Three lower bounds compared for a three-term power-law potential in three dimensions

A particle in three dimensions has H = −∇² + V with V = r²/4 − 6/r + 4/r² (ħ²/2m = 1). E₀ is its lowest energy with angular momentum ℓ = 1. Bound E₀ by a solvable potential, by a factorization and by Temple's inequality.

Bounds are rounded outwards (lower ones down, upper ones up), and energy variances are rounded up. Gaps, percentages and ratios of misses come from the rounded numbers as printed.

Writing ψ = rYf(r), with Y a spherical harmonic, makes f a radial function in 5 dimensions, with ∇²f = f″ + 4f′/r and weight r⁴.

The isotonic potential V₀ = r²/4 − 11/(16r²) has levels eₙ = (1/2)(4n + 9/2). Since
  r²(V − V₀ + 48/25) = 48r²/25 − 6r + 75/16 = (48/25)(r − 25/16)² ≥ 0
min–max gives E₀ ≥ 9/4 − 48/25 = 33/100.

For real W(r), integrating ‖f′ + Wf‖² by parts gives H = A†A + U, with A = d/dr + W and U = V + div W − W², where div W = W′ + 4W/r (it is enough to treat f that vanish near r = 0). As A†A ≥ 0, E₀ ≥ inf U, and a number lies under U if the difference can be written with no negative term. With W = br + a, U = (1/4 − b²)r² − 2abr + 5b − a² + (4a − 6)/r + 4/r², and inf U is largest near a = 0.219 and b = 0.493. For W = 7r/15 + 7/30,
  div W = 7/3 + 14/(15r) and W² = 49r²/225 + 49r/225 + 49/900
  U = 29r²/900 − 49r/225 + 2051/900 − 76/(15r) + 4/r²
  r²(U − 2/5) = 29r⁴/900 − 49r³/225 + 1691r²/900 − 76r/15 + 4 = (r − 2)²[(29/900)(r − 40/29)² + 1151/9135] + (169/140)(r − 64/39)² ≥ 0
so E₀ ≥ 2/5 = 0.4.

Let E₁ be the next level in this sector. The isotonic potential V₀ = r²/4 − 5/(4r²) has levels eₙ = (1/2)(4n + 4). Since
  r²(V − V₀ + 12/7) = 12r²/7 − 6r + 21/4 = (12/7)(r − 7/4)² ≥ 0
min–max gives E₁ ≥ 4 − 12/7 = 16/7. If E₁ ≥ ρ, then (H − E₀)(H − ρ) ≥ 0, so a state of mean energy η < ρ and variance σ² gives Temple's bounds η − σ²/(ρ − η) ≤ E₀ ≤ η.

For f = (1 + 2r)φ with φ = r e^(−2r), (H − 1)f = (r³/2 + r²/4 − 10r + 15 − 6/r)φ. Averaging over the normalized φ², ⟨rⁿ⁺¹⟩/⟨rⁿ⟩ = (n + 7)/4, so ⟨1/r²⟩ = 8/15, ⟨1/r⟩ = 2/3, ⟨r⟩ = 7/4, ⟨r²⟩ = 7/2, ⟨r³⟩ = 63/8, ⟨r⁴⟩ = 315/16, ⟨r⁵⟩ = 3465/64 and ⟨r⁶⟩ = 10395/64. Then
  ‖f‖² = ⟨4r² + 4r + 1⟩ = 14 + 7 + 1 = 22
  (f, (H − 1)f) = ⟨r⁴ + r³ − 79r²/4 + 20r + 3 − 6/r⟩ = 315/16 + 63/8 − 553/8 + 35 + 3 − 4 = −121/16
  ‖(H − 1)f‖² = ⟨r⁶/4 + r⁵/4 − 159r⁴/16 + 10r³ + 203r²/2 − 303r + 345 − 180/r + 36/r²⟩ = 10395/256 + 3465/256 − 50085/256 + 315/4 + 1421/4 − 2121/4 + 345 − 120 + 96/5 = 8251/1280
so η = 1 + (−121/16)/22 = 21/32 and σ² = (8251/1280)/22 − (11/32)² < 0.175. Thus E₀ ≥ 21/32 − 0.175/(16/7 − 21/32) = 32053/58400 > 0.548.

So 0.548 ≤ E₀ ≤ 0.657, a gap of 4.4% of the height above the bottom of the well (2.47). Numerically (uncertified) E₀ ≈ 0.6097. On the same scale the lower bounds 0.330, 0.400 and 0.548 miss it by 11%, 8.5% and 2.5%, and the upper by 1.9%. Here Temple's inequality comes 0.2097/0.0617 ≈ 3.4 times closer than the factorization.